Exact dimer ground states of a spin-(3/2, 3/2, ½) chain with one dimer and a lone spin per cell

Each cell n ∈ ℤ has spins aₙ, bₙ and cₙ of lengths 3/2, 3/2 and ½ (ħ = 1), in that order. With Tₙ = aₙ + bₙ,

H = D + λV, D = Σₙ 0.5 Tₙ², V = Σₙ [bₙ·Tₙ₊₁ + 2 cₙ·Tₙ₊₁ + aₙ₊₁·Tₙ].

Singlets on these dimers have energy 0. Bracket the range −λ₋ ≤ λ ≤ λ₊ in which no state is lower.

Bounds are rounded outwards (lower ones down, upper ones up), but values after ≈ are rounded to the nearest. Percentages come from the printed bounds.

If C is a spin, or a sum of spins, outside a dimer of total spin T, and has length at most ℓ, then −r T²/2 ≤ C·T ≤ ℓ T²/2, with r = 1 for ℓ = ½ and ℓ + 1 otherwise, the triplet being the worst case. H ≥ 0 as long as each dimer's term in D pays for its terms in λV.

For λ > 0, the terms of V, grouped by dimer, obey (bₙ₋₁ + cₙ₋₁ + aₙ₊₁)·Tₙ + cₙ₋₁·Tₙ ≥ −(9/2 + 1) Tₙ²/2, so λ₊ ≥ 2/11.

Any state with ⟨λV⟩ < 0 wins once |λ| > ⟨D⟩/|⟨V⟩|. Trial states that gained little or nothing are left out. As a product state that repeats every two cells, couple b₁ + c₁ (spin 2) with a₂ to total spin ½, pointing down, so that ⟨b₁·a₂⟩ = −27/8, ⟨c₁·a₂⟩ = −9/8, ⟨bᶻ₁⟩ = −3/4, ⟨cᶻ₁⟩ = −1/4 and ⟨aᶻ₂⟩ = 1/2; likewise b₂ + c₂ with a₃, pointing up. Per cell this has ⟨D⟩ = 33/8 and ⟨V⟩ = −163/16, so λ₊ ≤ 66/163 ≈ 0.4049. The best state of a finite run, with singlets and unpolarized lone spins elsewhere, gives λ₊ ≤ 0.3310 on a₁…b₂ (total spin ½) and 0.2664 on c₁…b₃ (0). Matrix-product states of bond dimension χ give λ₊ ≤ 0.9132/3.6129 ≤ 0.2528 (χ = 4), 0.6939/3.0169 ≤ 0.2301 (χ = 8), 0.6033/2.6814 ≤ 0.225 (χ = 16) and 0.5677/2.5508 ≤ 0.2226 (χ = 32). Sharing each term among its copies in a cluster, equally or optimally, gives these lower bounds on λ₊:

best cluster tried of each length | equal shares | optimized | short of 0.2226 by | time
a₁…b₂ | 0.165 | 0.178 | 20% | 0.06 s
b₁…a₃ | 0.1909 | 0.1909 | 14% | 0.07 s
b₁…b₃ | 0.1799 | 0.197 | 12% | 0.6 s
b₁…c₃ | 0.1799 | 0.197 | 12% | 3 s

So 0.197 ≤ λ₊ ≤ 0.2226. The lower bound comes from the row b₁…b₃, and the upper from the state with χ = 32, by separate certificates that are not printed.

For λ < 0, the terms of −V, grouped by dimer, obey −(bₙ₋₁ + cₙ₋₁ + aₙ₊₁)·Tₙ − cₙ₋₁·Tₙ ≥ −(7/2 + 1/2) Tₙ²/2, so λ₋ ≥ 1/4. H is also the sum of the translates of

(1/6) T₁² + (1/3) T₂² + λ[b₁·T₂ + 2 c₁·T₂ + a₂·T₁],

which on a₁…b₂ first turns negative at |λ| = 0.2665 for total spin 3/2, 0.3121 for 5/2, 0.3605 for 7/2 and 0.4072 for 9/2 (and no sooner for any other), so λ₋ ≥ 0.266.

As a product state that repeats every cell, point a₁, b₁, c₁ up. Per cell this has ⟨D⟩ = 6 and ⟨V⟩ = 12, so λ₋ ≤ 1/2. Finite runs give λ₋ ≤ 0.4301 on c₁…b₃ (total spin 2). Matrix-product states give λ₋ ≤ 1.6023/4.2202 ≤ 0.3797 (χ = 4), 1.1711/3.5502 ≤ 0.3299 (χ = 8), 0.6031/1.9667 ≤ 0.3067 (χ = 16) and 0.5879/1.9449 ≤ 0.3023 (χ = 32). The shares printed above for a₁…b₂ are rounded, so its optimized bound below is higher. Clusters give these lower bounds on λ₋:

best cluster tried of each length | equal shares | optimized | short of 0.3023 by | time
a₁…b₂ | 0.254 | 0.267 | 12% | 0.05 s
c₁…b₃ | 0.270 | 0.270 | 11% | 0.07 s
b₁…b₃ | 0.242 | 0.272 | 10% | 0.6 s
b₁…c₃ | 0.242 | 0.272 | 10% | 3 s

So 0.272 ≤ λ₋ ≤ 0.3023. The lower bound comes from the row b₁…b₃, and the upper from the state with χ = 32, by separate certificates that are not printed.